Magnetization steps of spins 1/2 on a pair of 5-rings joined by one bond

All 10 sites have spin s = 1/2. H = Σ J Sᵢ·Sⱼ over 11 bonds:
J = 2 on 1–6
J = 1 on 1–2, 1–5, 2–3, 3–4, 4–5, 6–7, 6–10, 7–8, 8–9, 9–10
Bound the lowest energy E(S) of each total spin. With M the total Sᶻ, which M are provably the ground state's in H − hM?

Bounds on E(S) are rounded outwards (lower ones down, upper ones up), and the largest ε is rounded up. Gaps, steps and percentages come from the printed numbers.

The polarized state has E(5) = 10×0.25 + 0.5 = 3. A magnon Σ uᵢS⁻ᵢ lowers this by ε if εuᵢ = Σⱼ J sⱼ(uᵢ − uⱼ). Here Σⱼ J sⱼ is 2 on {1,6} and 1 on {2,3,4,5,7,8,9,10}, which leads to ε(ε² − (5/2)ε + 5/4)³(ε³ − (9/2)ε² + (17/4)ε − 1/2) = 0. The largest ε is the top root of ε³ − (9/2)ε² + (17/4)ε − 1/2, just under 3.2335. Magnons are bosons whose hard cores and SᶻSᶻ repulsion (J > 0) only raise the energy, so E(5 − k) ≥ 3 − 3.2335k, and ε is the saturation field.

For S = 2, split H − 2M into solvable pieces, whose minima add up to a lower bound. S(A) sums the spins on the sites A, and a ⊗ b → c gives the sizes of two spins and of their sum. M′ is a piece's own M:
  S₁·S₆ − M′ is least at 1/2 ⊗ 1/2 → 0: −3/4 − 1×0 = −3/4
  S₂·S₃ − M′ is least at 1/2 ⊗ 1/2 → 0: −3/4 − 1×0 = −3/4; likewise S₄·S₅, S₇·S₈ and S₉·S₁₀
  S₃·S₄ − M′ is least at 1/2 ⊗ 1/2 → 0: −3/4 − 1×0 = −3/4; likewise S₈·S₉
  (2/3) S₁·S(2,5) − M′ is least at 1/2 ⊗ 1 → 1/2: (2/3)×(−1) − 1×(1/2) = −7/6; likewise S₆·S(7,10)
  (1/6) S₁·S(2,6) is least at 1/2 ⊗ 1 → 1/2: (1/6)×(−1) = −1/6; likewise S₁·S(5,6), S₆·S(1,7) and S₆·S(1,10)
  (1/6) S₁·S(2,5,6) is least at 1/2 ⊗ 3/2 → 1: (1/6)×(−5/4) = −5/24; likewise S₆·S(1,7,10)
Bonds in several pieces get their full J: 2/3 + 2×1/6 = 1 on 1–2; 1 + 6×1/6 = 2 on 1–6 (and bonds equivalent by symmetry). The pieces' fields total 2×1 = 2 on every site. The sum is −3/4 − 4×3/4 − 2×3/4 − 2×7/6 − 4×1/6 − 2×5/24 = −26/3, so at M = S, E(S) ≥ −26/3 + 2S.

A moment bound minimizes ⟨H⟩ requiring only ⟨O†O⟩ ≥ 0 for spin polynomials O of a given degree (at degree 3, scalars and vectors on connected sites), and that S² acts as S(S+1) in the moments used. From degree 2 it also uses two facts about a sector's lowest state: ⟨[H, Sᵢ·Sⱼ×Sₖ]⟩ = 0, and ⟨[O, [H, O]]⟩ ≥ 0 for O = Σ c Sᵢ·Sⱼ. At S = 2 the sizes are 12 (<0.1 s), 121 (0.1 s) and 196 (0.2 s) moments. Certified bounds on E(S), with the pieces retuned for each S:
S | multiplets | magnons ≥ | pieces ≥ | degree 1 ≥ | degree 2 ≥ | degree 3 ≥ | trial ≤
4 | 9 | −0.234 | −0.500 | −3.737 | −0.234 | −0.234 | −0.233
3 | 35 | −3.467 | −2.667 | −5.305 | −2.008 | −1.947 | −1.924
2 | 75 | −6.701 | −4.667 | −6.456 | −3.626 | −3.597 | −3.595
1 | 90 | −9.934 | −5.667 | −7.203 | −4.482 | −4.436 | −4.426
0 | 42 | −13.168 | −6.000 | −7.568 | −4.917 | −4.916 | −4.915

Relative to the spectrum's width, about 3 + 4.915 = 7.915, the worst gaps to the trial energies are 104% for magnons (at S = 0), 16% for pieces (at S = 1), 44% for degree 1 (at S = 4), 1.1% for degree 2 (at S = 3) and 0.29% for degree 3 (at S = 3).

M = S is lowest wherever its trial energy − hS is below the lower bound − hS′ of every other spin S′. That proves these steps below saturation:
  M = 0 between h = 0 and −4.436 + 4.915 = 0.479
  M = 1 between h = −4.426 + 4.916 = 0.49 and −3.597 + 4.426 = 0.829
  M = 2 between h = −3.595 + 4.436 = 0.841 and −1.947 + 3.595 = 1.648
  M = 3 between h = −1.924 + 3.597 = 1.673 and −0.234 + 1.924 = 1.69
  M = 4 between h = −0.233 + 1.947 = 1.714 and 3 + 0.233 = 3.233
The widest of these, at 4/5 of the full M, spans 47% of the saturation field.